Choosing operators to bound an ionization energy: two As–H σ bonds of arsine with the three bonds at As each 32° out of plane

Arsine (AsH₃, SMILES [AsH3]), with the three bonds at As each 32° out of plane. Bond lengths in Å: As–H2, As–H4 1.50. We keep 4 electrons in 4 delocalized RHF/def2-SVP orbitals, named by their main parts, and freeze the other 32. Filled in the mean field: 1 = σ(As–H2) + σ(As–H4), 2 = σ(As–H2) − σ(As–H4). Empty: 3 = σ*(As–H2) − σ*(As–H4), 4 = σ*(As–H2) + σ*(As–H4).

Let a_p and b_p remove an up and a down electron from orbital p, and E_pq = a_p†a_q + b_p†b_q. Then H = Σ h_pq E_pq + ½ Σ (pq|rs) (E_pq E_rs − δ_qr E_ps) is defined by these rounded integrals, with h_pq = h_qp and (pq|rs) = (qp|rs) = (rs|pq). Any others are set to zero. That can drop small repulsion integrals. With that and the rounding, this H is only a model of the active space. Energies are in millihartree.
h11 = −1854, h22 = −1647, h33 = −1080, h44 = −1121, h14 = −50, h23 = 69
(11|11) = 473, (11|22) = 429, (11|33) = 375, (11|44) = 429, (22|22) = 422, (22|33) = 380, (22|44) = 400, (33|33) = 381, (33|44) = 370, (44|44) = 418
(12|12) = 140, (13|13) = 47, (14|14) = 76, (23|23) = 76, (24|24) = 67, (34|34) = 78
(11|14) = 11, (11|23) = −45, (22|14) = −16, (22|23) = −34, (33|14) = −10, (33|23) = −7, (44|14) = 2, (44|23) = −41
(12|13) = −56, (12|24) = −71, (12|34) = 92, (13|24) = 52, (13|34) = −50, (14|23) = 54, (24|34) = −62

Let E₁ be the lowest energy of this finite-basis H for 4 electrons with total spin 0 (sector 1), and E₂ that for 3 electrons with total spin 1/2 (sector 2), in the same orbitals. To bound E₂ − E₁ we need both energies from both sides. ⟨H⟩ is linear in the moments γ_pq = ⟨E_pq⟩ and Γ(pq|rs) = ⟨E_pq E_rs⟩ − δ_qr γ_ps, the spin-free one- and two-electron reduced density matrices (RDMs). As H is real, we can take the state to be real, with γ_pq = γ_qp and Γ(pq|rs) = Γ(rs|pq) = Γ(qp|sr). Minimizing ⟨H⟩ over all values of the moments that meet a chosen set of necessary conditions is a semidefinite program, and gives a lower bound (the variational 2-RDM method, or bootstrap).

Our operators are the excitations E_pq, the triplet excitations M_pq = √6 b_p†a_q, the singlet pairs S_pq = b_q a_p + b_p a_q, the triplet pairs T_pq = √6 a_q a_p, the hole pairs S† and T†, and c_p = √2 a_p and c†. The square roots only clear fractions. Averaging a state over all directions of its spin leaves γ and Γ unchanged, so we always do so, for trial states too. Then γ and Γ determine the averages of our operators' products. Normal ordering gives
⟨E_pq†E_rs⟩ = δ_pr γ_qs + Γ(qp|rs)
⟨S_pq†S_rs⟩ = Γ(pr|qs) + Γ(ps|qr)
⟨T_pq†T_rs⟩ = Γ(pr|qs) − Γ(ps|qr)
For holes, add 2δ_pq w_rs + 2δ_rs w_pq − δ_ps w_rq − δ_rq w_ps to each Γ(pq|rs), where w = δ − γ.

The N-representability conditions that we impose are:
- Sum rules, two for the number of electrons and one for the total spin: in sector 1, Σ γ_pp = 4, Σ_r Γ(pq|rr) = 3γ_pq and Σ_r Γ(pr|rq) = 0, and in sector 2, Σ γ_pp = 3, Σ_r Γ(pq|rr) = 2γ_pq and Σ Γ(pq|qp) = 0.
- Box bounds: 0 ≤ γ_pp ≤ 2, 0 ≤ Γ(pp|qq) ≤ 4, and any other γ is within ±1 and Γ within ±2.
- ⟨A†A⟩ ≥ 0 for each single operator A above.
- The square O†O has ⟨O†O⟩ ≥ 0 for every real combination O of the operators in a chosen basis, so that their moment matrix ⟨A†B⟩ is positive semidefinite. It has a block for each type of operator, and the constant 1 counts as type E. Complete blocks give the P (S, T), Q (S†, T†) and G (E, M) conditions.

This H is small enough to diagonalize, so we do that first. To make a trial state for each sector, we take the main kets of its exact lowest state, and optimize and round their amplitudes. Each trial state, which we don't normalize, gives an upper bound. In its kets, pq creates the singlet pair a_p†b_q† + a_q†b_p†, pp creates a_p†b_p†, and a lone p creates a_p†.
ψ₁ = 200|11 22⟩ − 15|11 33⟩ − 11|11 44⟩ − 11|22 44⟩ + 9|12 34⟩ − 6|22 33⟩
Its energy is U₁ ≈ −4695.424, and its correlation energy, counted from its first ket, is 24. The orbitals hold 1.98, 1.98, 0.02 and 0.02 electrons.

ψ₂ = 200|11 2⟩ − 16|11 3⟩ − 14|24 1⟩ − 12|44 2⟩ − 11|22 3⟩ + 9|34 1⟩ − 6|33 2⟩ + 5|12 4⟩ + 2|44 3⟩
Its energy is U₂ ≈ −4191.583, and its correlation energy, counted from its first ket, is 28. The orbitals hold 1.97, 0.99, 0.01 and 0.03 electrons. We also solve each sector with complete blocks beforehand, and use those bounds and the exact energies to decide when to stop.

Each sector's gap is its U minus its lower bound, a gain is a rise of that bound, and the window on E₂ − E₁ is the sum of the two gaps. We use one basis for both sectors. We start with the operators that come nearest to annihilating ψ₁:
Block E: all but the constant, E11, E22, E31, E32, E41 and E42
Block M: all but M31, M32, M41 and M42
Block S: all but S11, S12 and S22
Block S†: all but S33†, S34† and S44†
Block T: all but T12
Block T†: all but T34†
Block c: c3, c4
Block c†: c1†, c2†
The bounds are then −5629 and −5139.

At each step we look for single operators or groups of up to three that would rule out either sector's minimizer, and shortlist them by cheap estimates that use the trial states. We try each candidate by solving both sectors again, and keep the one that narrows the window most per operator. Those that we show or work through are picked afterwards: the winner, the best for each sector alone, and a sample that favours the better ones. We give each with the lowest eigenvalue that its block would have at each sector's minimizer. It can gain only where that is negative. Choices are made before rounding, and ties or very near ties are broken arbitrarily. Gains, losses and computed bounds follow from the rounded gaps, so a very small gain or loss shows as zero. Moments, matrix entries, weights and other diagnostics are each rounded from unrounded values, so they can disagree in the last digits, or show as zero when small. Numbers are computed in floating point unless they are called proved. Proved bounds are rounded outwards, and their differences come from the printed numbers. By the minimizer we mean the optimal moments, taken near their analytic centre if they aren't unique.

The dual solution is a certificate: it writes ⟨H⟩ as the bound plus nonnegative terms, such as weighted squares. A term's slack is its value in ψ, so the slacks add up to the gap and show where the bound, or ψ, falls short. In a tight certificate, an operator's square can therefore have a large weight only if the operator nearly annihilates ψ. A certificate's split into squares isn't unique, so squares that we quote in different places can come from different splits.

Step 1. The gaps are 934 and 947. We try 17 candidates, and show 7.
Sector 2. Slack in each block or other part of the certificate, leaving out any that rounds to zero: box bounds 935, E 7, M 2, S† 2, T 1.
Sector 2. Terms with most slack, taking at most one from each block: 108(2 + Γ(14|23)) has 211; 104(2 + Γ(13|24)) has 203; 76(2 + Γ(23|23)) has 152.
The minimizer in sector 1 has Γ(13|13) = −2 (−0.06 in ψ₁; coefficient 47 in ⟨H⟩, counting every term with this moment), γ11 = 2, γ33 = 0, Γ(11|11) = 2 and Γ(33|33) = 0. For O = S11† + 0.6 S33†,
⟨O†O⟩ = [4 − 4γ11 + 2Γ(11|11)] + 0.36[4 − 4γ33 + 2Γ(33|33)] + 2.4Γ(13|13) = 0.00 + 1.44 − 4.80 = −3.36, against 1.3 in ψ₁.
add | eigenvalue in sector 1 | in sector 2 | gain in sector 1 | in sector 2
E22, E32, E41 | −3.5 | −3.4 | 496 | 500
E31 | −2.2 | −2.0 | 284 | 286
M31 | −6.5 | −6.0 | 394 | 376
M32 | −6.9 | −7.1 | 443 | 445
S33† | −4.3 | −4.0 | 241 | 226
S33†, S44† | −6.4 | −6.2 | 517 | 494
S34† | −3.2 | −3.1 | 408 | 393
We keep M32.

Step 2. The gaps are 491 and 502. We try 16 candidates, and show 8.
Sector 2. Slack by part: box bounds 478, E 6, M 16, S 1, S† 1.
Sector 2. Terms with most slack: 76(2 + Γ(14|14)) has 143; 67(2 + Γ(24|24)) has 134; 56(2 + Γ(14|23)) has 110.
The minimizer in sector 2 has Γ(24|24) = −2 (0.00 in ψ₂; coefficient 67 in ⟨H⟩), γ22 = 1.00, γ44 = 0.03, Γ(22|22) = 0.01 and Γ(44|44) = 0.00. For O = S22† + 0.6 S44†,
⟨O†O⟩ = [4 − 4γ22 + 2Γ(22|22)] + 0.36[4 − 4γ44 + 2Γ(44|44)] + 2.4Γ(24|24) = 0.02 + 1.40 − 4.80 = −3.38, against 1.4 in ψ₂.
add | eigenvalue 1 | eigenvalue 2 | gain 1 | gain 2
E32 | −1.2 | −1.6 | 98 | 108
M41 | −3.7 | −3.7 | 155 | 149
M42 | −4.5 | −5.5 | 241 | 240
S11 | −4.0 | −4.1 | 219 | 226
S12 | −0.66 | −0.80 | 109 | 118
S34† | −0.66 | −0.55 | 112 | 96
S44† | −4.0 | −4.0 | 257 | 258
T34† | −1.0 | −1.1 | 80 | 66
We keep S44†.

Step 3. The gaps are 233.5 and 243.9. We try 14 candidates, and show 7.
Sector 1. Terms with most slack: 56(2 + Γ(14|23)) has 107; 47(2 + Γ(13|13)) has 91.
Sector 2. Slack by part: box bounds 201, E 3, M 16, S 3, S† 21.
Sector 2. The off-diagonal moments that lower the minimizer's energy most, relative to ψ₂, are Γ(14|23) = −2 (−0.04 in ψ₂; coefficient 108 in ⟨H⟩), Γ(13|13) = −2 (−0.06 in ψ₂; coefficient 47 in ⟨H⟩), Γ(24|24) = −0.39 (0.00 in ψ₂; coefficient 67 in ⟨H⟩) and Γ(23|23) = −0.19 (0.00 in ψ₂; coefficient 76 in ⟨H⟩).
The minimizer in sector 2 has Γ(13|24) = 0.78 (−0.05 in ψ₂; coefficient 104 in ⟨H⟩), γ22 = 0.99, γ33 = 0.05, Γ(13|31) = −0.01 and Γ(24|42) = 0.02. For O = E13 − 0.6 E42,
⟨O†O⟩ = [γ33 + Γ(13|31)] + 0.36[γ22 + Γ(24|42)] − 1.2Γ(13|24) = 0.04 + 0.36 − 0.94 = −0.54, against 0.42 in ψ₂.
add | eigenvalue 1 | eigenvalue 2 | gain 1 | gain 2
E41 | −1.3 | −1.3 | 99.7 | 103.7
E42 | −0.16 | −0.49 | 14.6 | 39.9
M31 | −4.6 | −4.5 | 197.4 | 176.7
M41 | −0.25 | −0.13 | 16.2 | 8.5
M42 | −1.7 | −2.3 | 115.0 | 115.7
S33† | −2.5 | −2.5 | 94.2 | 91.2
S34† | −0.79 | −0.59 | 125.9 | 98.0
We keep M31. The new certificate in sector 1 has M31 in the square of M24 + 0.42 M13 + 0.17 M34 − 0.16 M31 + …, with weight 114, and its cross terms with M31 supply 75 of the coefficient 108 of Γ(14|23) in ⟨H⟩.

Step 4. The gaps are 36.1 and 67.2. We try 15 candidates, and show 6.
The minimizer in sector 1 has Γ(14|23) = −0.27 (−0.09 in ψ₁; coefficient 108 in ⟨H⟩), Γ(14|14) = −0.29 (−0.11 in ψ₁; coefficient 76 in ⟨H⟩), Γ(14|41) = −0.042 (−0.010 in ψ₁; coefficient 76 in ⟨H⟩), γ11 = 1.95, γ22 = 1.95, γ44 = 0.062, Γ(14|32) = 0.01 and Γ(23|32) = −0.02. For O = E14 + 0.1 E32 + 0.1 E41,
⟨O†O⟩ = [γ44 + Γ(14|41)] + 0.01[γ22 + Γ(23|32)] + 0.01[γ11 + Γ(14|41)] + 0.2Γ(14|23) + 0.2Γ(14|14) + 0.02Γ(14|32) = 0.020 + 0.019 + 0.019 − 0.054 − 0.058 + 0.000 = −0.054, against 0.010 in ψ₁.
add | eigenvalue 1 | eigenvalue 2 | gain 1 | gain 2
E31 | −0.0012 | −0.011 | 0.1 | 0.3
E32, E41 | −0.10 | −0.44 | 4.0 | 24.6
E42 | −0.020 | −0.25 | 0.9 | 20.6
M42 | −0.23 | −1.0 | 18.0 | 33.8
S11 | −0.061 | −0.068 | 0.6 | 8.8
T12 | −0.00032 | −0.20 | 0.0 | 3.6
We keep M42.

Step 5. The gaps are 18.11 and 33.4. We try 15 candidates, and show 6.
Sector 1. Terms with most slack: the square of M14 + 0.76 M23 − 0.18 M32 − 0.06 M33 + … with weight 95 has 7.6; the square of S11† + 0.15 S44† − 0.1 S23† + 0.08 S22† + … with weight 125 has 4.9.
The minimizer in sector 2 has Γ(14|14) = −0.37 (−0.12 in ψ₂; coefficient 76 in ⟨H⟩), Γ(14|23) = −0.17 (−0.04 in ψ₂; coefficient 108 in ⟨H⟩), γ11 = 1.90, γ33 = 0.05, γ44 = 0.04, Γ(14|32) = −0.018, Γ(14|41) = −0.01 and Γ(23|32) = −0.04. For O = E14 + 0.8 E23 + 0.3 E41,
⟨O†O⟩ = [γ44 + Γ(14|41)] + 0.64[γ33 + Γ(23|32)] + 0.09[γ11 + Γ(14|41)] + 1.6Γ(14|32) + 0.6Γ(14|14) + 0.48Γ(14|23) = 0.030 + 0.006 + 0.170 − 0.029 − 0.222 − 0.082 = −0.127, against 0.10 in ψ₂.
add | eigenvalue 1 | eigenvalue 2 | gain 1 | gain 2
1 | 0 | −0.00010 | 0.00 | 0.0
E11 | 0 | −0.00058 | 0.00 | 0.0
E32 | 0 | −0.046 | 0.00 | 2.2
E41 | −0.022 | −0.072 | 0.85 | 3.3
M41 | −0.20 | −0.22 | 13.37 | 12.2
S12 | −0.026 | −0.087 | 0.56 | 7.6
We keep M41. To see why M14 and M41 go together, note that M14|22 44⟩ = −M41|11 22⟩. These kets have amplitudes −11 and 200 in ψ₁, so they cancel in M14 − 0.055 M41. Its square averages to 0.012 in ψ₁, against 0.030 for M14 alone. The new certificate in sector 1 has M41 in the square of M14 + 0.93 M23 − 0.14 M44 − 0.11 M41 + …, with weight 80, and its cross terms with M41 supply 33 of the coefficient 104 of Γ(13|24) in ⟨H⟩.

Step 6. The gaps are 4.74 and 21.16. We try 15 candidates, and show 6.
The minimizer in sector 2 has Γ(23|23) = −0.15 (0.00 in ψ₂; coefficient 76 in ⟨H⟩), Γ(23|32) = −0.023 (−0.004 in ψ₂; coefficient 76 in ⟨H⟩), Γ(14|32) = −0.015 (−0.001 in ψ₂; coefficient 108 in ⟨H⟩), γ22 = 0.99, γ33 = 0.035, γ44 = 0.043, Γ(14|23) = −0.09 and Γ(14|41) = −0.021. For O = E23 + 0.7 E14 + 0.2 E32,
⟨O†O⟩ = [γ33 + Γ(23|32)] + 0.49[γ44 + Γ(14|41)] + 0.04[γ22 + Γ(23|32)] + 1.4Γ(14|32) + 0.4Γ(23|23) + 0.28Γ(14|23) = 0.012 + 0.011 + 0.039 − 0.021 − 0.060 − 0.025 = −0.044, against 0.043 in ψ₂.
add | eigenvalue 1 | eigenvalue 2 | gain 1 | gain 2
1 | 0 | −0.00027 | 0.00 | 0.01
E11 | 0 | −0.0012 | 0.00 | 0.05
E11, E22, E32 | −0.080 | −0.049 | 0.82 | 4.01
E32 | −0.080 | −0.030 | 0.80 | 2.04
S22 | −0.0041 | −0.34 | 0.07 | 9.11
S33† | −0.00038 | −0.030 | 0.00 | 1.16
We keep S22.

Step 7. The gaps are 4.67 and 12.05. We try 13 candidates, and show 5.
The minimizer in sector 2 has Γ(24|34) = 0.004 (−0.003 in ψ₂; coefficient −124 in ⟨H⟩) and Γ(23|32) = −0.018 (−0.004 in ψ₂; coefficient 76 in ⟨H⟩). For A = S23, B = S14, C = S44 and D = S11,
⟨A†A⟩ = Γ(22|33) + Γ(23|32) = 0.002
⟨A†B⟩ = Γ(12|43) + Γ(13|42) = −0.001, ⟨B†B⟩ = Γ(11|44) + Γ(14|41) = 0.001
⟨A†C⟩ = 2Γ(24|34) = 0.007, ⟨B†C⟩ = 2Γ(14|44) = −0.006, ⟨C†C⟩ = 2Γ(44|44) = 0.035
⟨A†D⟩ = 2Γ(12|13) = 0.14, ⟨B†D⟩ = 2Γ(11|14) = 0.17, ⟨C†D⟩ = 2Γ(14|14) = −0.28, ⟨D†D⟩ = 2Γ(11|11) = 3.86
So O = A + 0.8B − 0.6C − 0.1D has ⟨O†O⟩ = −0.039, against 0.0013 in ψ₂.
add | eigenvalue 1 | eigenvalue 2 | gain 1 | gain 2
E32 | −0.084 | −0.0055 | 1.07 | 0.19
E32, E41 | −0.16 | −0.023 | 1.40 | 1.11
E42 | −0.000006 | −0.0077 | 0.00 | 0.58
S11 | −0.0012 | −0.033 | 0.01 | 2.79
S12 | −0.00055 | −0.036 | 0.01 | 2.26
We keep S11. Note that S14|24 1⟩ = −0.5 S11|11 2⟩ and S14|12 4⟩ = −0.5 S11|11 2⟩. In ψ₂, |24 1⟩, |12 4⟩ and |11 2⟩ have amplitudes −14, 5 and 200, so they cancel in S14 − 0.022 S11. Its square averages to 0.0017 in ψ₂, against 0.0039 for S14 alone. The new certificate in sector 2 has S11 in the square of S14 + 0.46 S23 − 0.17 S33 − 0.05 S11 + …, with weight 252, and its cross terms with S11 supply −22 of the coefficient −112 of Γ(12|13) in ⟨H⟩.

Step 8. The gaps are 4.66 and 9.26. We try 9 candidates, and show 6.
The minimizer in sector 2 has Γ(14|23) = −0.13 (−0.04 in ψ₂; coefficient 108 in ⟨H⟩) and Γ(12|24) = 0.156 (0.126 in ψ₂; coefficient −142 in ⟨H⟩). For A = S12†, B = S24† and C = S34†,
⟨A†A⟩ = 2 − γ11 − γ22 + Γ(11|22) + Γ(12|21) = 0.037
⟨A†B⟩ = −γ14 + Γ(12|24) + Γ(14|22) = 0.155, ⟨B†B⟩ = 2 − γ22 − γ44 + Γ(22|44) + Γ(24|42) = 1.00
⟨A†C⟩ = Γ(13|24) + Γ(14|23) = −0.203, ⟨B†C⟩ = −γ23 + Γ(23|44) + Γ(24|43) = 0.04, ⟨C†C⟩ = 2 − γ33 − γ44 + Γ(33|44) + Γ(34|43) = 1.95
So O = A − 0.2B + 0.1C has ⟨O†O⟩ = −0.0077, against 0.013 in ψ₂.
add | eigenvalue 1 | eigenvalue 2 | gain 1 | gain 2
E31 | −0.000037 | −0.0056 | 0.00 | 0.64
E32 | −0.087 | 0 | 1.80 | 0.00
E42 | −0.000022 | −0.012 | 0.00 | 1.27
S12 | −0.00046 | −0.053 | 0.01 | 6.47
S33† | −0.00050 | −0.0019 | 0.00 | 0.09
S34† | −0.00056 | −0.016 | 0.01 | 1.84
We keep S12. Note that S24|24 1⟩ = −2 S12|11 2⟩ and S24|12 4⟩ = S12|11 2⟩. In ψ₂, |24 1⟩, |12 4⟩ and |11 2⟩ have amplitudes −14, 5 and 200, so they cancel in S24 − 0.17 S12. Its square averages to 0.0015 in ψ₂, against 0.030 for S24 alone. The new certificate in sector 2 has S12 in the square of S34 − 0.96 S24 − 0.87 S13 + 0.2 S12, with weight 152, and its cross terms with S12 supply −52 of the coefficient −90 of Γ(11|23) in ⟨H⟩.

Step 9. The gaps are 4.65 and 2.793. We try 9 candidates, and show 6.
Sector 1. Slack by part: E 0.65, M 1.96, S 0.95, S† 1.08, T† 0.01.
Sector 1. Terms with most slack: the square of M11 + 0.3 M33 + 0.27 M44 − 0.1 M14 + … with weight 47 has 1.2; the square of S11† + 0.17 S14† + 0.13 S22† + 0.11 S44† + … with weight 66 has 1.1.
The minimizer in sector 1 has Γ(14|23) = −0.42 (−0.09 in ψ₁; coefficient 108 in ⟨H⟩), γ22 = 1.98, γ44 = 0.024, Γ(14|41) = 0.000 and Γ(23|32) = 0.00. For O = E14 + 0.2 E32,
⟨O†O⟩ = [γ44 + Γ(14|41)] + 0.04[γ22 + Γ(23|32)] + 0.4Γ(14|23) = 0.024 + 0.079 − 0.168 = −0.065, against 0.053 in ψ₁.
add | eigenvalue 1 | eigenvalue 2 | gain 1 | gain 2
E32 | −0.086 | 0 | 1.91 | 0.000
E32, E41 | −0.17 | −0.013 | 2.81 | 0.106
E41 | −0.086 | −0.0088 | 1.67 | 0.060
E42 | 0 | −0.011 | 0.00 | 0.483
S34† | −0.00011 | −0.0049 | 0.01 | 0.646
T34† | −0.000004 | 0.040 | 0.00 | 0.000
We keep E32.

Step 10. The gaps are 2.742 and 2.793. We try 6 candidates.
Sector 1. Slack by part: E 1.08, M 0.99, S 0.28, S† 0.39.
Sector 1. Terms with most slack: the square of E14 + 0.8 E23 + 0.17 E32 + 0.06 E44 with weight 26 has 0.6; the square of M14 − 0.85 M44 − 0.47 M11 − 0.37 M33 + … with weight 30 has 0.6; the square of S11† − 0.38 S23† + 0.3 S22† − 0.16 S14† + … with weight 20 has 0.29.
Sector 2. Slack by part: E 0.33, M 0.63, S 0.22, S† 1.40, T 0.21.
The minimizer in sector 1 has Γ(14|23) = −0.18 (−0.09 in ψ₁; coefficient 108 in ⟨H⟩) and Γ(14|14) = −0.17 (−0.11 in ψ₁; coefficient 76 in ⟨H⟩). For A = E14, B = E23, C = E32 and D = E41,
⟨A†A⟩ = γ44 + Γ(14|41) = 0.021
⟨A†B⟩ = Γ(14|32) = 0.011, ⟨B†B⟩ = γ33 + Γ(23|32) = 0.026
⟨A†C⟩ = Γ(14|23) = −0.18, ⟨B†C⟩ = Γ(23|23) = −0.19, ⟨C†C⟩ = γ22 + Γ(23|32) = 1.97
⟨A†D⟩ = Γ(14|14) = −0.17, ⟨B†D⟩ = Γ(14|23) = −0.18, ⟨C†D⟩ = Γ(14|32) = 0.01, ⟨D†D⟩ = γ11 + Γ(14|41) = 1.98
So O = A + B + 0.2C + 0.2D has ⟨O†O⟩ = −0.060, against 0.034 in ψ₁.
add | eigenvalue 1 | eigenvalue 2 | gain 1 | gain 2
E31 | −0.000013 | −0.00037 | 0.000 | 0.019
E41 | −0.029 | −0.013 | 0.898 | 0.106
E42 | −0.00036 | −0.011 | 0.026 | 0.483
S33† | −0.020 | −0.0050 | 0.414 | 0.286
S34† | −0.0019 | −0.0049 | 0.110 | 0.646
T12 | 0 | −0.0046 | 0.000 | 0.057
We keep E41. Note that E14|22 44⟩ = E41|11 22⟩. These kets have amplitudes −11 and 200 in ψ₁, so they cancel in E14 + 0.055 E41. Its square averages to 0.0040 in ψ₁, against 0.010 for E14 alone. The new certificate in sector 1 has E41 in the square of E14 + 0.85 E23 + 0.13 E32 + 0.12 E41 + …, with weight 23.

Step 11. The gaps are 1.844 and 2.687. We try 9 candidates, and show 6.
Sector 2. Terms with most slack: the square of S12† − 0.33 S13† − 0.14 S24† with weight 131 has 0.9; the square of E12 + 0.75 E43 + 0.32 E13 + 0.16 E34 + … with weight 38 has 0.36.
The minimizer in sector 1 has Γ(24|42) = −0.016 (−0.010 in ψ₁; coefficient 67 in ⟨H⟩). For A = E24, B = E42 and C = E31,
⟨A†A⟩ = γ44 + Γ(24|42) = 0.0048
⟨A†B⟩ = Γ(24|24) = −0.108, ⟨B†B⟩ = γ22 + Γ(24|42) = 1.96
⟨A†C⟩ = Γ(13|24) = −0.050, ⟨B†C⟩ = Γ(13|42) = 0.00, ⟨C†C⟩ = γ11 + Γ(13|31) = 1.96
So O = A + 0.05B + 0.03C has ⟨O†O⟩ = −0.0023, against 0.00054 in ψ₁.
add | eigenvalue 1 | eigenvalue 2 | gain 1 | gain 2
1 | −0.000002 | −0.000040 | 0.000 | 0.000
E11 | −0.000002 | −0.000036 | 0.000 | 0.000
E31, E42 | −0.0069 | −0.0065 | 0.621 | 0.683
E42 | −0.0038 | −0.0055 | 0.196 | 0.377
S33† | −0.025 | −0.0056 | 0.483 | 0.316
S34† | −0.0017 | −0.0044 | 0.105 | 0.586
We keep S33†. Note that S22†|11 33⟩ = S33†|11 22⟩. These kets have amplitudes −15 and 200 in ψ₁, so they cancel in S22† + 0.075 S33†. Its square averages to 0.012 in ψ₁, against 0.034 for S22† alone. The new certificate in sector 1 has S33† in the square of S22† + 0.95 S11† − 0.19 S23† + 0.12 S33† + …, with weight 14.

Step 12. The gaps are 1.361 and 2.371. We try 8 candidates, and show 7.
The minimizer in sector 2 has Γ(12|34) = −0.0172 (−0.0145 in ψ₂; coefficient 184 in ⟨H⟩) and Γ(14|32) = 0.0017 (−0.0009 in ψ₂; coefficient 108 in ⟨H⟩). For A = T13, B = T24 and C = T12,
⟨A†A⟩ = Γ(11|33) − Γ(13|31) = 0.0274
⟨A†B⟩ = Γ(12|34) − Γ(14|32) = −0.0189, ⟨B†B⟩ = Γ(22|44) − Γ(24|42) = 0.0133
⟨A†C⟩ = Γ(11|23) − Γ(12|31) = −0.251, ⟨B†C⟩ = Γ(12|24) − Γ(14|22) = 0.100, ⟨C†C⟩ = Γ(11|22) − Γ(12|21) = 2.92
So O = A + 0.8B + 0.06C has ⟨O†O⟩ = −0.0043, against 0.00015 in ψ₂.
add | eigenvalue 1 | eigenvalue 2 | gain 1 | gain 2
1 | −0.000001 | −0.000012 | 0.000 | 0.000
E11 | −0.000001 | −0.000004 | 0.000 | 0.000
E22 | −0.000001 | −0.000049 | 0.000 | 0.001
E31 | −0.0013 | −0.00013 | 0.015 | 0.007
E31, E42 | −0.0063 | −0.0056 | 0.437 | 0.587
S34† | −0.0069 | −0.0043 | 0.337 | 0.559
T12 | 0 | −0.0029 | 0.000 | 0.111
We keep S34†.

With 12 operators added, the gaps are 1.024 and 1.812. We stop here, because little is left to gain in this way. Complete blocks would leave 0.894 and 1.436. This is what each of the earlier choices is now worth:
operators | loss in sector 1 if removed | in sector 2
M32 | 1.554 | 0.469
S44† | 0.879 | 0.629
M31 | 0.254 | 0.435
M42 | 0.254 | 0.952
M41 | 1.464 | 0.537
S22 | 0.427 | 5.39
S11 | 0.274 | 6.02
S12 | 0.075 | 5.07
E32 | 1.254 | 0.033
E41 | 0.931 | 0.056
S33† | 0.715 | 0.289

The sum-of-squares certificate for the conditions that we chose, rounded to rational numbers and verified in exact arithmetic, proves E₁ ≥ −4696.448. These are some of its main squares:
weight | operator | slack
122 | E12 + 0.88 E43 + 0.31 E34 + 0.24 E21 + … | 0.26
101 | M14 + 0.61 M23 − 0.14 M44 − 0.13 M33 + … | 0.15
82 | S22† + 0.38 S11† + 0.09 S33† + 0.07 S44† + … | 0.07
60 | M13 + 0.97 M24 + 0.38 M12 + 0.31 M21 + … | 0.14
Since E12 puts an electron into the nearly full orbital 1, it nearly annihilates ψ₁, and its square averages to only 0.024 there.

The sum-of-squares certificate for the conditions that we chose, rounded to rational numbers and verified in exact arithmetic, proves E₂ ≥ −4193.396. These are some of its main squares:
weight | operator | slack
181 | S34 − 0.7 S13 − 0.64 S24 + 0.15 S12 | 0.01
144 | S12† − 0.27 S13† − 0.13 S24† + 0.04 S34† | 0.33
71 | M14 + 0.57 M23 − 0.32 M44 − 0.25 M33 + … | 0.19
39 | M24 + 0.94 M13 − 0.85 M43 − 0.49 M34 + … | 0.12
Since S34 takes an electron from the nearly empty orbital 3, it nearly annihilates ψ₂, and its square averages to only 0.0079 there.

With the trial states, we have proved −4696.448 ≤ E₁ ≤ −4695.424 and −4193.396 ≤ E₂ ≤ −4191.583, and so 502.028 ≤ E₂ − E₁ ≤ 504.865. In particular, sector 1 is the lower. This holds for this rounded H, and is not a bound for the real molecule. Our earlier diagonalization gave E₂ − E₁ ≈ 504.053.